Ground-state bootstrap of a Kerr oscillator with three-photon driving

A bosonic mode a has, with no cut-off on the number of quanta,
  H = a†²a² − 2a†a − 0.5(a†³ + a³) + 0.25(a†²a + a†a²).
Bound its lowest eigenvalue E₀ on both sides.

Bounds, including derived ones, are rounded outwards (lower ones down, upper ones up). Widths and growth factors come from the printed numbers, and keep two significant digits.

Means are taken in a ground state, averaged over complex conjugation, so they are real. The equation of motion is
  [a, H] = 2a†a² − 1.5a†² + 0.5a†a + 0.25a² − 2a
For y(m, n) = ⟨a†ᵐaⁿ⟩, stationarity is the recursion
  2(m − n) y(m + 1, n + 1) + 1.5n y(m + 2, n − 1) + 0.25(m − 2n) y(m + 1, n) + 0.25(2m − n) y(m, n + 1) − 1.5m y(m − 1, n + 2) + (m − n)(m + n − 3) y(m, n) + 1.5n(n − 1) y(m + 1, n − 2) − 0.25n(n − 1) y(m, n − 1) + 0.25m(m − 1) y(m − 1, n) − 1.5m(m − 1) y(m − 2, n + 1) + 0.5n(n − 2)(n − 1) y(m, n − 3) − 0.5m(m − 2)(m − 1) y(m − 3, n) = 0
Some of its first cases, as ⟨[O, H]⟩ = 0, are
  O = a: 2⟨a†a²⟩ − 1.25⟨a²⟩ + 0.5⟨a†a⟩ − 2⟨a⟩ = 0
  O = a²: 4⟨a†a³⟩ + 0.5⟨a³⟩ − 2⟨a†a²⟩ − 2⟨a²⟩ − 2.5⟨a⟩ = 0
  O = a†a²: 2⟨a†²a³⟩ + 1.5⟨a⁴⟩ − 3⟨a†a³⟩ + 0.75⟨a†²a²⟩ − 3⟨a²⟩ + 0.5⟨a†a⟩ = 0
  O = a³: 6⟨a†a⁴⟩ + 0.75⟨a⁴⟩ + 1.5⟨a†a³⟩ − 4.5⟨a†²a²⟩ + 1.5⟨a²⟩ − 9⟨a†a⟩ − 3 = 0
No operator lowers the ground energy, so ⟨O†[H, O]⟩ ≥ 0:
  O = a: −2⟨a†²a²⟩ + 1.5⟨a³⟩ − 0.75⟨a†a²⟩ + 2⟨a†a⟩ ≥ 0
  O = a†: 2⟨a†²a²⟩ − 1.5⟨a³⟩ + 0.75⟨a†a²⟩ + 2⟨a†a⟩ + ⟨a⟩ − 2 ≥ 0
  O = a†a: 4.5⟨a³⟩ − 0.25⟨a†a²⟩ ≥ 0
  O = a²: −4⟨a†³a³⟩ + 3⟨a†a⁴⟩ − 1.5⟨a†²a³⟩ + 2⟨a†²a²⟩ + 3⟨a³⟩ − 0.5⟨a†a²⟩ ≥ 0
  O = a†²: 4⟨a†³a³⟩ − 3⟨a†a⁴⟩ + 1.5⟨a†²a³⟩ + 22⟨a†²a²⟩ − 9⟨a³⟩ + 7.5⟨a†a²⟩ + 16⟨a†a⟩ + 6⟨a⟩ − 4 ≥ 0

For a short certificate, H equals −5.8 + v†Gv, where the positive pivots of G's Gaussian elimination show that it is a sum of squares:
  v = (a², a†a, a, a†, 1), G = [0.5, 0, 0.272, −0.5, 0.272; 0, 0.5, −0.057, 0.035, −1.59; 0.272, −0.057, 0.171, −0.272, 0.34; −0.5, 0.035, −0.272, 0.509, −0.375; 0.272, −1.59, 0.34, −0.375, 5.291], pivots ≈ 0.50, 0.50, 0.017, 0.0056, 0.074
So E₀ ≥ −5.8.

By themselves, squares O†O with O above degree 2 add nothing, since their leading terms can't cancel. They count in the rows that impose both ⟨O†O⟩ ≥ 0 and ⟨O†[H, O]⟩ ≥ 0. The table has the least and greatest ⟨H⟩ that the constraints allow, for all O up to a degree, from exactly checked semidefinite duals. The width between them is relative to 0.359, the best upper bound's gain over the best coherent state, whose energy is about −3.731.

constraints | free moments | lower | upper | width | seconds
squares only | 8 | −5.344 | none | — | 0.01
both, degree 2 | 8 | −5.344 | −0.805 | 13 | 0.03
both, degree 3 | 11 | −4.327 | −1.416 | 8.1 | 0.05
both, degree 4 | 14 | −4.09075 | −3.161 | 2.6 | 0.09
both, degree 5 | 17 | −4.090202672 | −4.0901981 | 1.3×10⁻⁵ | 0.2
both, degree 6 | 20 | −4.090202627 | −4.090202626 | 2.8×10⁻⁹ | 0.5

A trial state with 70 oscillator states gives E₀ ≤ −4.090202626. With constraints left out at degree 5, each bound's distance from the opposite end of the best interval, [−4.090202627, −4.090202626], grows by the factor in brackets:

restriction | lower | upper
O above degree 2 only annihilates | −4.352 (×5.7×10⁶) | −2.065 (×4.5×10⁵)
O above degree 2 has at most one creation operator | −4.0983 (×1.8×10⁵) | −3.417 (×1.5×10⁵)
⟨O†[H, O]⟩ ≥ 0 only to degree 4, stationarity kept | −4.09020335 (×16) | −4.042 (×11000)
⟨O†O⟩ only to degree 4 | −4.0902041 (×32) | −3.997 (×21000)

With ⟨H⟩ at most the trial state's energy, the constraints bound other means, beside uncertified values.

mean of | certified at degree 5 | an optimum with squares only
a†a | [2.49381, 2.49383] | 2.94
a†²a² | [5.44641, 5.44642] | 6.03
a† + a | [−1.79440, −1.79439] | −1.06
a†² + a² | [−1.57306, −1.57305] | −0.94

The best coherent state, rounded to a = −0.9 + 1.3i, gives E₀ ≤ −3.709. The ratio ⟨a†²a²⟩/⟨a†a⟩² is in [0.8757, 0.8758], so the number distribution is narrower than Poisson's.